Two-electron density-matrix bounds for singlet stannylene (SnH₂) with Sn–H at 2.1 Å, (6e, 6o)

The model geometry, chosen for the singlet, is C2v, with these bond lengths in Å: each Sn–H 1.78. Angle: H1–Sn–H2 90°. From there Sn–H1 and Sn–H2 are set to 2.1 Å, the pieces moving rigidly. H is the Coulomb Hamiltonian of 6 electrons in the 6 natural orbitals of a ¹A₁ CASSCF/def2-SVP (core potential on Sn) solution, with 9 inner orbitals (4 a₁, 1 a₂, 2 b₁, 2 b₂) kept full. This finite model is defined by its integrals in double precision, and its lower bounds say nothing about the continuum.

Orbitals (C2v labels; main atomic weights):
1 (a₁): σ(Sn–H); Sn 5s 68%, H 1s 27%
2 (b₂): σ(Sn–H); H 1s 59%, Sn 5p 40%
3 (a₁): nonbonding; Sn 5p 51%, H 1s 27%
4 (b₂): σ*(Sn–H); Sn 5p 57%, H 1s 41%
5 (a₁): σ*(Sn–H); H 1s 46%, Sn 5p 44%
6 (b₁): Sn 5pπ

The determinant Φ with occupations |222000⟩ lies at −214.4321 hartree. E is H's lowest singlet eigenvalue, in millihartree (mEh) from there, and −E will be called the correlation energy. How closely does each positivity condition bound E, and what does it forbid?

Energy bounds are rounded outwards (lower ones down, upper ones up). The gaps and percentages that follow come from the printed numbers, and are rounded down where marked ≥.

⟨H⟩ is linear in the one- and two-electron density matrices (the moments), so its minimum under conditions that every state obeys is a lower bound, here certified in interval arithmetic. The minimizing moments are called the optimum. With annihilators a, occupations n = a†a and their total N, ⟨B†B⟩ ≥ 0 for any linear combination B of monomials aa (D), a†a† (Q) or a†a (G). For aaa (T1) or a†aa (T2), the three-electron terms cancel in ⟨B†B + BB†⟩ ≥ 0. The moments are spin-invariant, and obey the sum rules ⟨X(N − 6)⟩ = ⟨XS_z⟩ = 0 for X = 1 or a†a. So the 6 electrons form 6 singlet and 9 triplet pairs, as do the 6 holes. The 135 distinct moments fill blocks of these sizes.
operators | A₁ | A₂ | B₁ | B₂
D, Q, spin 0 | 10 | 2 | 3 | 6
D, Q, spin 1 | 4 | 2 | 3 | 6
G, spin 0 | 14 | 4 | 6 | 12
G, spin 1 | 14 | 4 | 6 | 12
T1, spin 1/2 | 23 | 12 | 13 | 22
T1, spin 3/2 | 4 | 6 | 4 | 6
T2, spin 1/2 | 72 | 36 | 40 | 68
T2, spin 3/2 | 27 | 18 | 17 | 28

H couples Φ by V = 99 mEh to a function with occupations |211110⟩ that lies Δ = 824 above it, so those two alone reach about Δ/2 − √(V² + Δ²/4) = −12. Full CI (56 ¹A₁ functions) gives a state Ψ with the leading weights |222000⟩ 0.913, |211110⟩ 0.020, |220002⟩ 0.012, |202200⟩ 0.011, |121002⟩ 0.0097, |112110⟩ 0.0074 and occupations 1.967, 1.934, 1.920, 0.064, 0.062, 0.053. Ψ proves E ≤ −62.0022 and is numerically exact, so a lower bound's gap to that is its own slack. Among cheaper upper bounds, CISD (20 functions) gives −58.8, CISDT (36 functions) gives −58.9 and CISDTQ (52 functions) gives −61.957.

In the ladder, Pauli caps each spin orbital at one electron. An eigenvalue is the least value of a condition's mean square over B with coefficients of norm 1, and the last column has those below −10⁻⁵ of the next two conditions, at each optimum.
conditions | E ≥ | gap | gap over −E | seconds | eigenvalues
D | −1223 | 1160.9978 | 1873% | 0.05 | Q −1.9, G −5.7
D+Pauli | −974 | 911.9978 | 1471% | 0.04 | Q −0.95, G −2.6
DQ | −95.6 | 33.5978 | 54% | 0.07 | G −0.13, T1 −0.063
DG | −71.63 | 9.6278 | 16% | 0.1 | Q −0.048, T1 −0.042
DQG | −64.94 | 2.9378 | 4.7% | 0.1 | T1 −0.0077, T2 −0.011
DQG+T1 | −62.539 | 0.5368 | 0.87% | 0.2 | T2 −0.0012
DQG+T2 | −62.0235 | 0.0213 | 0.034% | 0.6 | –
DQG+T1+T2 | −62.0235 | 0.0213 | 0.034% | 0.7 | –

D alone lets orbital 2 [σ(Sn–H)] hold 2.85 electrons, and Pauli closes 21% of the D gap.

The D+Pauli optimum violates Q, for example on orbitals 1, 2 [σ(Sn–H)]. Take B₁ = a†₁↑a†₁↓ and B₂ = a†₂↑a†₂↓.
rounded mean of | Ψ | D+Pauli
B₁†B₁ = (1−n₁↑)(1−n₁↓) = 1 − n₁↑ − n₁↓ + n₁↑n₁↓ | 0.006 | 0.162
B₂†B₂ = (1−n₂↑)(1−n₂↓) = 1 − n₂↑ − n₂↓ + n₂↑n₂↓ | 0.019 | 0.072
B₁†B₂ = a₁↓a₁↑a†₂↑a†₂↓ = a†₂↑a†₂↓a₁↓a₁↑ | 0.007 | −0.938
In the last column the cross term's size exceeds the Cauchy–Schwarz limit √(0.162×0.072) = 0.108. For B = B₁ + B₂, ⟨B†B⟩ = 0.162 + 0.072 − 2×0.938 = −1.642, against 0.039 in Ψ. In all, Q closes 96% of the D+Pauli gap. Imposing this 2×2 block alone gives E ≥ −927, or 5.4% of the gain from Q. All of Q on these 2 orbitals gives E ≥ −885, or 10% of that gain.

The DQ optimum violates G, for example on orbitals 1, 2 [σ(Sn–H)]. For B = a†₁↑a₂↑, B†B = (1−n₁↑)n₂↑ = n₂↑ − n₁↑n₂↑ has the mean 0.016 in Ψ, but −0.030 in that optimum. In all, G closes 91% of the DQ gap. Imposing this inequality alone gains next to nothing. All of G on these 2 orbitals gives E ≥ −95.3, or 1.0% of the gain from G.

The DG optimum violates Q, for example on orbitals 2 [σ(Sn–H)], 3 [nonbonding] and 4 [σ*(Sn–H)]. Take B₁ = a†₄↑a†₄↓, B₂ = a†₃↑a†₃↓ and B₃ = a†₂↑a†₂↓.
rounded mean of | Ψ | DG
B₁†B₁ = (1−n₄↑)(1−n₄↓) = 1 − n₄↑ − n₄↓ + n₄↑n₄↓ | 0.9538 | 0.9516
B₂†B₂ = (1−n₃↑)(1−n₃↓) = 1 − n₃↑ − n₃↓ + n₃↑n₃↓ | 0.0229 | 0.0258
B₃†B₃ = (1−n₂↑)(1−n₂↓) = 1 − n₂↑ − n₂↓ + n₂↑n₂↓ | 0.0188 | 0.0205
B₁†B₂ = a₄↓a₄↑a†₃↑a†₃↓ = a†₃↑a†₃↓a₄↓a₄↑ | −0.0669 | −0.0774
B₁†B₃ = a₄↓a₄↑a†₂↑a†₂↓ = a†₂↑a†₂↓a₄↓a₄↑ | −0.1035 | −0.1245
B₂†B₃ = a₃↓a₃↑a†₂↑a†₂↓ = a†₂↑a†₂↓a₃↓a₃↑ | 0.0126 | −0.0065
For B = B₁ + 3B₂ + 4B₃, the last column gives ⟨B†B⟩ = 0.9516 + 9×0.0258 + 16×0.0205 − 6×0.0774 − 8×0.1245 − 24×0.0065 = −0.1046, against 0.5337 in Ψ. In all, Q closes 69% of the DG gap. Imposing this 3×3 block alone gains next to nothing. All of Q on these 3 orbitals gives E ≥ −71.57, or 0.9% of the gain from Q.

The DQG optimum violates T1, for example on orbitals 1 [σ(Sn–H)], 3 [nonbonding], 4 [σ*(Sn–H)] and 6 [Sn 5pπ]. Take B₁ = a₆↑a₄↑a₃↓ and B₂ = a₆↑a₄↑a₁↓ (braces are anticommutators).
rounded mean of | Ψ | DQG
{B₁†, B₁} = n₃↓n₄↑n₆↑ + (1−n₃↓)(1−n₄↑)(1−n₆↑) = 1 − n₃↓ − n₄↑ − n₆↑ + n₃↓n₄↑ + n₃↓n₆↑ + n₄↑n₆↑ | 0.0112 | 0.0108
{B₂†, B₂} = n₁↓n₄↑n₆↑ + (1−n₁↓)(1−n₄↑)(1−n₆↑) | 0.0052 | 0.0067
{B₁†, B₂} = [n₄↑n₆↑ − (1−n₄↑)(1−n₆↑)]a†₃↓a₁↓ = −(1 − n₄↑ − n₆↑)a†₃↓a₁↓ | −0.0073 | −0.0119
In the last column the cross term's size exceeds the Cauchy–Schwarz limit √(0.0108×0.0067) = 0.0085. For B = B₁ + B₂, ⟨B†B + BB†⟩ = 0.0108 + 0.0067 − 2×0.0119 = −0.0063, against 0.0018 in Ψ. In all, T1 closes 82% of the DQG gap. Imposing this 2×2 block alone gives E ≥ −64.78, or 6.7% of the gain from T1. All of T1 on these 4 orbitals gives E ≥ −64.50, or 18% of that gain.

The DQG optimum violates T2, for example on orbitals 2 [σ(Sn–H)], 3 [nonbonding] and 4, 5 [σ*(Sn–H)]. Take B₁ = a†₅↓a₄↑a₃↓ and B₂ = a†₅↓a₅↑a₂↓.
rounded mean of | Ψ | DQG
{B₁†, B₁} = n₃↓n₄↑(1−n₅↓) + (1−n₃↓)(1−n₄↑)n₅↓ = n₅↓ + n₃↓n₄↑ − n₃↓n₅↓ − n₄↑n₅↓ | 0.0177 | 0.0145
{B₂†, B₂} = n₂↓n₅↑(1−n₅↓) + (1−n₂↓)(1−n₅↑)n₅↓ | 0.0148 | 0.0091
{B₁†, B₂} = [(1−n₅↓) + n₅↓]a†₃↓a†₄↑a₅↑a₂↓ = a†₃↓a†₄↑a₅↑a₂↓ | −0.0141 | −0.0143
In the last column the cross term's size exceeds the Cauchy–Schwarz limit √(0.0145×0.0091) = 0.0115. For B = B₁ + B₂, ⟨B†B + BB†⟩ = 0.0145 + 0.0091 − 2×0.0143 = −0.0050, against 0.0043 in Ψ. In all, T2 closes 99.3% of the DQG gap. Imposing this 2×2 block alone gives E ≥ −64.87, or 2.4% of the gain from T2. All of T2 on these 4 orbitals gives E ≥ −64.28, or 23% of that gain.

The DQG+T1 optimum violates T2, for example on orbitals 2 [σ(Sn–H)] and 6 [Sn 5pπ]. For B = a†₆↓a₆↑a₂↑, {B†, B} = n₂↑n₆↑(1−n₆↓) + (1−n₂↑)(1−n₆↑)n₆↓ = n₆↓ + n₂↑n₆↑ − n₂↑n₆↓ − n₆↑n₆↓ has the rounded mean 0.00000 in Ψ, but −0.00018 in that optimum. In all, T2 closes 96% of the DQG+T1 gap. Imposing this inequality alone gives E ≥ −62.533, or 1.2% of the gain from T2. All of T2 on these 2 orbitals gives E ≥ −62.533, or 1.2% of that gain.

The optima's moments, here and above, are uncertified. In this selection, n with no arrow counts both spins, and S is an orbital's spin.
rounded mean of | Ψ | DQG+T1+T2 | DQG+T1 | DQG | DQ
n₁ | 1.967 | 1.967 | 1.967 | 1.961 | 1.925
n₂ | 1.934 | 1.934 | 1.933 | 1.934 | 1.922
n₃ | 1.920 | 1.920 | 1.918 | 1.911 | 1.916
n₄ | 0.064 | 0.064 | 0.064 | 0.070 | 0.078
n₅ | 0.062 | 0.062 | 0.063 | 0.063 | 0.077
n₆ | 0.053 | 0.053 | 0.055 | 0.061 | 0.082
a†₆↑a†₆↓a₃↓a₃↑ | −0.111 | −0.112 | −0.115 | −0.125 | −0.093
a†₄↑a†₄↓a₂↓a₂↑ | −0.103 | −0.104 | −0.105 | −0.120 | −0.186
a†₅↑a†₅↓a₂↓a₂↑ | −0.084 | −0.084 | −0.083 | −0.077 | −0.102
S₄·S₅ | −0.021 | −0.021 | −0.020 | −0.015 | −0.041
S₂·S₃ | −0.016 | −0.016 | −0.015 | −0.014 | −0.033

So −62.0235 ≤ E ≤ −62.0022. CISD provably holds at least 58.8/64.94 ≥ 90.5% of the correlation energy by DQG, and 58.8/62.0235 ≥ 94.8% by DQG+T1+T2.